Handy–Bessis bounds for the asymmetric double well x⁸ − 0.25x⁷ + 0.5x⁶ − 0.1x⁴

A particle on the whole line has H = p² + V, with V = x⁸ − 0.25x⁷ + 0.5x⁶ − 0.1x⁴ and ħ = 2m = 1. V has a local minimum of −5.18×10⁻⁴ at x ≈ 0.346; a local minimum of −3.27×10⁻⁴ at x ≈ −0.306; a local maximum of 0 at x = 0. Bound the lowest level, E₀.

Bounds, including derived ones, are rounded outwards (lower ones down, upper ones up). Widths come from the printed numbers.

The lowest state has no node, so μₜ = ∫xᵗψ dx are the moments of a positive measure. For a test function h, (H − E)h = R with
  R = −h″ + (x⁸ − 0.25x⁷ + 0.5x⁶ − 0.1x⁴ − E)h.
At E = E₀, ∫Rψ dx = 0. Taking h = xᵗ gives
  μₜ₊₈ − 0.25μₜ₊₇ + 0.5μₜ₊₆ − 0.1μₜ₊₄ − Eμₜ − t(t − 1)μₜ₋₂ = 0
With μ₀ = 1, in terms of E, μ₁, μ₂, μ₃, μ₄, μ₅, μ₆ and μ₇,
  μ₈ = E + 0.1μ₄ − 0.5μ₆ + 0.25μ₇
  μ₉ = (20E + 80Eμ₁ + 2μ₄ + 8μ₅ − 10μ₆ − 35μ₇)/80
  μ₁₀ = (640 − 140E + 80Eμ₁ + 320Eμ₂ − 14μ₄ + 8μ₅ + 102μ₆ − 75μ₇)/320
  μ₁₁ = (640 − 300E + 7680μ₁ − 560Eμ₁ + 320Eμ₂ + 1280Eμ₃ − 30μ₄ − 56μ₅ + 182μ₆ + 333μ₇)/1280

Their Hankel matrix must be positive. For instance,
  μ₆μ₈ − μ₇² = Eμ₆ + 0.1μ₄μ₆ − 0.5μ₆² + 0.25μ₆μ₇ − μ₇² ≥ 0
Where that fails, some h has R > 0, which the integral above forbids at E₀. At E = 0.9,
  h = x⁴ − 7x² + 12.7
  h″ = 12x² − 14
  R = x¹² − 0.25x¹¹ − 6.5x¹⁰ + 1.75x⁹ + 9.1x⁸ − 3.175x⁷ + 7.05x⁶ − 2.17x⁴ − 5.7x² + 2.57
R is positive, with minimum 0.20 at x ≈ 0.740. As h > 0 too, the local energy E + R/h exceeds E, and E₀ > 0.9 (Barta).
At E = 1.16,
  h = x⁶ + 2x⁴ − 0.4x³ − 30x² + 1.3x + 51.4
  h″ = 30x⁴ + 24x² − 2.4x − 60
  R = x¹⁴ − 0.25x¹³ + 2.5x¹² − 0.9x¹¹ − 29x¹⁰ + 8.6x⁹ + 35.875x⁸ − 12.16x⁷ + 27.54x⁶ − 0.13x⁵ − 37.46x⁴ + 0.464x³ + 10.8x² + 0.892x + 0.376
R is positive, with minimum 0.36 at x ≈ −0.0419. Also h > 0, so E₀ > 1.16.
At E = 1.7,
  h = x⁶ − 14x⁴ + 64x² − 2x − 77
  h″ = 30x⁴ − 168x² + 128
  R = x¹⁴ − 0.25x¹³ − 13.5x¹² + 3.5x¹¹ + 56.9x¹⁰ − 18x⁹ − 43.1x⁸ + 18.25x⁷ − 46.6x⁶ + 0.2x⁵ + 1.5x⁴ + 59.2x² + 3.4x + 2.9
R is positive, with minimum 2.9 at x ≈ −0.0287. Here h changes sign at x ≈ −1.32 and 1.41. Kept only where h < 0, so that hR < 0, the test function is a trial state of energy below E, so E₀ < 1.7.
At E = 1.4,
  h = x⁸ − 6x⁶ − 10x⁴ + 2x³ + 115x² − 7x − 166.7
  h″ = 56x⁶ − 180x⁴ − 120x² + 12x + 230
  R = x¹⁶ − 0.25x¹⁵ − 5.5x¹⁴ + 1.5x¹³ − 13.1x¹² + 4.5x¹¹ + 110.1x¹⁰ − 34.75x⁹ − 107.85x⁸ + 37.975x⁷ − 142.45x⁶ + 0.7x⁵ + 210.67x⁴ − 2.8x³ − 41x² − 2.2x + 3.38
R is positive, with minimum 0.37 at x ≈ 0.352. Here h changes sign at x ≈ −1.47 and 1.57, so E₀ < 1.4.
The table has the best bounds found as more moments are used, each with an exactly checked h. Diagonalization guides the search for E. The interval's width is relative to the first excitation energy, E₁ − E₀ ≈ 3.71.

moments up to | matrix size | E₀ | width | seconds
x⁸ | 5 | ≥ −0.1 | — | 0.01
x¹⁰ | 6 | ≥ −0.1 | — | 0.02
x¹² | 7 | ≥ 0.99 | — | 0.02
x¹⁴ | 8 | [1.19, 1.60] | 0.11 | 0.03
x¹⁶ | 9 | [1.19, 1.37] | 0.049 | 0.03
x²⁰ | 11 | [1.285, 1.329] | 0.012 | 0.06
x²⁴ | 13 | [1.286, 1.2954] | 0.0025 | 0.08
x²⁸ | 15 | [1.29385, 1.2952] | 3.6×10⁻⁴ | 0.1
x³² | 17 | [1.29400, 1.29420] | 5.4×10⁻⁵ | 0.2
x⁴⁰ | 21 | [1.2941345, 1.2941378] | 8.9×10⁻⁷ | 0.3

Any positive factor may multiply both the measure and the test function, which changes the recursion. With moments up to x¹⁴, and factors scaled to the diagonalized state's size:

factor | E₀ | width
exp(−0.4x²) | [1.17, 1.69] | 0.14
exp(−x²) | [0.97, 1.42] | 0.12
exp(−2x²) | [1.14, 1.58] | 0.12
exp(−0.3x⁴) | [0.96, 1.43] | 0.13
exp(−0.7x⁴) | [−40.4, 1.48] | 11
exp(−2x⁴) | ≤ 2.2 | —

None of these factors narrows the interval.

E₀ is concave in the coefficient of x⁶ in V, with slope ⟨x⁶⟩. The same method gives E₀ ≥ 1.2587396 at 0.3 and E₀ ≥ 1.3272813 at 0.7. The chords to E₀ ≤ 1.2941378 at 0.5 put ⟨x⁶⟩ in [0.165, 0.177], and diagonalization gives 0.171.

Perturbation theory about the oscillator 4x², whose lowest state is exp(−x²), multiplies that state by 1 + h₁ + h₂ + …, with
  h₁ = (840x + 4403x² + 560x³ − 3038x⁴ + 336x⁵ − 1680x⁶ + 160x⁷ − 560x⁸)/17920
Its partial sums, of the terms as rounded, compare with the best bounds on E₀ as follows.

order | energy term | sum | (sum − nearer bound)/(E₁ − E₀)
0 and 1 | 1931/1280 ≈ 1.509 | 1.509 | 0.058
2 | ≈ −2.002 | −0.493 | −0.48
3 | ≈ 55.548 | 55.055 | 14

Let E* be the lowest level for V = x⁸ − 0.25x⁷ + 0.5x⁶ − 0.05x⁴. With test functions h,
  R = −h″ + (x⁸ − 0.25x⁷ + 0.5x⁶ − 0.05x⁴ − E)h
  μₜ₊₈ − 0.25μₜ₊₇ + 0.5μₜ₊₆ − 0.05μₜ₊₄ − Eμₜ − t(t − 1)μₜ₋₂ = 0
  μ₈ = E + 0.05μ₄ − 0.5μ₆ + 0.25μ₇
  μ₉ = (20E + 80Eμ₁ + μ₄ + 4μ₅ − 10μ₆ − 35μ₇)/80
  μ₁₀ = (640 − 140E + 80Eμ₁ + 320Eμ₂ − 7μ₄ + 4μ₅ + 86μ₆ − 75μ₇)/320
At E = 1.17,
  h = x⁶ + 2x⁴ − 0.3x³ − 28x² + x + 47
  h″ = 30x⁴ + 24x² − 1.8x − 56
  R = x¹⁴ − 0.25x¹³ + 2.5x¹² − 0.8x¹¹ − 26.975x¹⁰ + 7.85x⁹ + 32.65x⁸ − 11.235x⁷ + 23.73x⁶ − 0.05x⁵ − 34.69x⁴ + 0.351x³ + 8.76x² + 0.63x + 1.01
R is positive, with minimum 0.67 at x ≈ 0.772. Also h > 0, so E* > 1.17.
At E = 1.7,
  h = x⁶ − 14x⁴ + 64x² − 2x − 77
  h″ = 30x⁴ − 168x² + 128
  R = x¹⁴ − 0.25x¹³ − 13.5x¹² + 3.5x¹¹ + 56.95x¹⁰ − 18x⁹ − 43.8x⁸ + 18.25x⁷ − 43.4x⁶ + 0.1x⁵ − 2.35x⁴ + 59.2x² + 3.4x + 2.9
R is positive, with minimum 2.9 at x ≈ −0.0287. Here h changes sign at x ≈ −1.32 and 1.41, so E* < 1.7.
Moments up to x⁴⁰ put E* in [1.3029143, 1.3029176], and E* − E₀ in [0.0087765, 0.0087831].